A sum of squares for free fermions on a graph of six sites and nine bonds

The c are fermion operators, and n = c†c. There are N particles. Enclose the lowest eigenvalue E₀ of
  (a) H = n₂ + 2n₃ + n₆ − (3c†₁c₂ + 3c†₁c₃ + 3c†₂c₃ + 3c†₂c₄ + 3c†₃c₄ + 3c†₃c₅ + 3c†₃c₆ + 3c†₄c₆ + 3c†₅c₆ + h.c.); N = 4
  (b) H = 2n₂ + 2n₆ − (c†₁c₂ + c†₁c₃ + c†₂c₃ + c†₂c₄ + c†₃c₄ + c†₃c₅ + c†₃c₆ + c†₄c₆ + c†₅c₆ + h.c.); N = 2

Bounds are rounded outwards (lower ones down, upper ones up). Unless stated otherwise, percentages come from the rounded numbers as printed.

(a) The aim is to write the energy as a constant plus squares A†A, whose means cannot be negative. H is unchanged by complex conjugation and the site permutation (1 5)(2 6). Average the ground state over the group that these generate, and write ≃ between operators that then have equal means. Then H ≃ 2n₂ + 2n₃ − 12c†₁c₂ − 12c†₁c₃ − 12c†₂c₃ − 12c†₂c₄ − 6c†₃c₄. Take
  A₁ = c₃
    A₁†A₁ = n₃
  A₂ = 2c†₂ + c†₃ + 2c†₄
    A₂†A₂ = 9 − 4n₂ − n₃ − 4n₄ − (2c†₂c₃ + 4c†₂c₄ + 2c†₃c₄ + h.c.) ≃ 9 − 4n₂ − n₃ − 4n₄ − 4c†₂c₃ − 8c†₂c₄ − 4c†₃c₄
  A₃ = c†₃ + 2c†₅ + c†₆
    A₃†A₃ = 6 − n₃ − 4n₅ − n₆ − (2c†₃c₅ + c†₃c₆ + 2c†₅c₆ + h.c.) ≃ 6 − 4n₁ − n₂ − n₃ − 4c†₁c₂ − 4c†₁c₃ − 2c†₂c₃
  (Σn − 4) ≃ −4 + 2n₁ + 2n₂ + n₃ + n₄, whose mean is 0
Let W = A₁†A₁ + 3A₂†A₂ + 6A₃†A₃ + 12(Σn − 4), and compare it with the energy term by term:
operator | coefficient in W | in 2H
c†₁c₂ | 6·(−4) = −24 | −24
c†₁c₃ | 6·(−4) = −24 | −24
c†₂c₃ | 3·(−4) + 6·(−2) = −24 | −24
c†₂c₄ | 3·(−8) = −24 | −24
c†₃c₄ | 3·(−4) = −12 | −12
n₂ | 3·(−4) + 6·(−1) + 12·2 = 6 | 4
n₃ | 1 + 3·(−1) + 6·(−1) + 12 = 4 | 4
n₄ | 3·(−4) + 12 = 0 | 0
n₁ | 6·(−4) + 12·2 = 0 | 0
1 | 3·9 + 6·6 + 12·(−4) = 15 | 0
So 2H ≃ W − 15 − 2n₂. As ⟨W⟩ ≥ 0 and products of n's have means in [0, 1] and the other terms in [−½, ½], E₀ ≥ (−15 − 2)/2 = −17/2 = −8.5.

For an upper bound, fill the orthogonal orbitals (−1, 0, 0, 0, 1, 0), (0, −1, 0, 0, 0, 1), (0, 1, 1, 2, 0, 1) and (3, 1, 2, −2, 3, 1). Then γᵢⱼ = ⟨c†ᵢcⱼ⟩ is the sum of vᵢvⱼ/|v|² over the orbitals v, so γ₁₁ = γ₅₅ = 23/28, γ₂₂ = γ₆₆ = 19/28, γ₃₃ = 2/7, γ₄₄ = 5/7, γ₁₂ = γ₅₆ = 3/28, γ₁₃ = γ₂₃ = γ₂₄ = γ₃₅ = γ₃₆ = γ₄₆ = 3/14, γ₃₄ = 1/7. This gives −12·(3/28) − 36·(3/14) − 6·(1/7) = −69/7 from the hopping and 2·(19/28) + 2·(2/7) = 27/14 from the site terms. So ⟨H⟩ = −111/14 ≤ −7.9285.

Hence −8.5 ≤ E₀ ≤ −7.9285, a gap of 5.8% of the energy that the trial state gains by hopping (9.857). Numerically (uncertified) E₀ ≈ −8.0103, so the lower bound has 86% of the slack. Of the unrounded lower bound's slack in the ground state, in shares rounded to add up, the squares in turn hold 30%, 1%, 1%, and the leftover terms 68%.

(b) Average as before. Then H ≃ 4n₂ − 4c†₁c₂ − 4c†₁c₃ − 4c†₂c₃ − 4c†₂c₄ − 2c†₃c₄. Take
  A₁ = 8c₂ − 5c₃ + 3c₅ + c₆
    A₁†A₁ = 64n₂ + 25n₃ + 9n₅ + n₆ − (40c†₂c₃ − 24c†₂c₅ − 8c†₂c₆ + 15c†₃c₅ + 5c†₃c₆ − 3c†₅c₆ + h.c.) ≃ 9n₁ + 65n₂ + 25n₃ + 6c†₁c₂ − 30c†₁c₃ + 48c†₁c₆ − 90c†₂c₃ + 16c†₂c₆
  A₂ = 5c₁ − 9c₂ − 2c₃ + 4c₄ + c₅
    A₂†A₂ = 25n₁ + 81n₂ + 4n₃ + 16n₄ + n₅ − (45c†₁c₂ + 10c†₁c₃ − 20c†₁c₄ − 5c†₁c₅ − 18c†₂c₃ + 36c†₂c₄ + 9c†₂c₅ + 8c†₃c₄ + 2c†₃c₅ − 4c†₄c₅ + h.c.) ≃ 26n₁ + 81n₂ + 4n₃ + 16n₄ − 90c†₁c₂ − 24c†₁c₃ + 48c†₁c₄ + 10c†₁c₅ − 18c†₁c₆ + 36c†₂c₃ − 72c†₂c₄ − 16c†₃c₄
  A₃ = 10c†₁ + 6c†₂ + 11c†₃ + 8c†₄ + 2c†₅ + 6c†₆
    A₃†A₃ = 361 − 100n₁ − 36n₂ − 121n₃ − 64n₄ − 4n₅ − 36n₆ − (60c†₁c₂ + 110c†₁c₃ + 80c†₁c₄ + 20c†₁c₅ + 60c†₁c₆ + 66c†₂c₃ + 48c†₂c₄ + 12c†₂c₅ + 36c†₂c₆ + 88c†₃c₄ + 22c†₃c₅ + 66c†₃c₆ + 16c†₄c₅ + 48c†₄c₆ + 12c†₅c₆ + h.c.) ≃ 361 − 104n₁ − 72n₂ − 121n₃ − 64n₄ − 144c†₁c₂ − 264c†₁c₃ − 192c†₁c₄ − 40c†₁c₅ − 144c†₁c₆ − 264c†₂c₃ − 192c†₂c₄ − 72c†₂c₆ − 176c†₃c₄
  (Σn − 2) ≃ −2 + 2n₁ + 2n₂ + n₃ + n₄, whose mean is 0
Let W = 4A₁†A₁ + 4A₂†A₂ + A₃†A₃ − 16(Σn − 2):
operator | in W | in 120H
c†₁c₂ | 4·6 + 4·(−90) − 144 = −480 | −480
c†₁c₃ | 4·(−30) + 4·(−24) − 264 = −480 | −480
c†₂c₃ | 4·(−90) + 4·36 − 264 = −480 | −480
c†₂c₄ | 4·(−72) − 192 = −480 | −480
c†₃c₄ | 4·(−16) − 176 = −240 | −240
n₂ | 4·65 + 4·81 − 72 − 16·2 = 480 | 480
c†₁c₆ | 4·48 + 4·(−18) − 144 = −24 | 0
c†₂c₆ | 4·16 − 72 = −8 | 0
n₃ | 4·25 + 4·4 − 121 − 16 = −21 | 0
n₁ | 4·9 + 4·26 − 104 − 16·2 = 4 | 0
c†₁c₄ | 4·48 − 192 = 0 | 0
c†₁c₅ | 4·10 − 40 = 0 | 0
n₄ | 4·16 − 64 − 16 = −16 | 0
1 | 361 − 16·(−2) = 393 | 0
So 120H ≃ W − 393 − 4n₁ + 21n₃ + 16n₄ + 24c†₁c₆ + 8c†₂c₆. Thus E₀ ≥ (−393 − 4 − 12 − 4)/120 = −413/120 ≥ −3.4417.

For an upper bound, fill the orthogonal orbitals (1, 1, 2, 1, 1, 1) and (2, 1, 0, 0, −2, −1). Then γ₁₁ = γ₅₅ = 23/45, γ₂₂ = γ₆₆ = 19/90, γ₃₃ = 4/9, γ₄₄ = γ₂₄ = γ₄₆ = 1/9, γ₁₂ = γ₅₆ = 14/45, γ₁₃ = γ₂₃ = γ₃₄ = γ₃₅ = γ₃₆ = 2/9. This gives −4·(14/45) − 10·(2/9) − 4·(1/9) = −176/45 from the hopping and 4·(19/90) = 38/45 from the site terms. So ⟨H⟩ = −46/15 ≤ −3.0666.

Hence −3.4417 ≤ E₀ ≤ −3.0666, a gap of 9.6% of the energy that the trial state gains by hopping (3.911). Numerically E₀ ≈ −3.1530, so the lower bound has 77% of the slack. The squares hold 4%, under 1%, 16%, and the leftover terms 80%.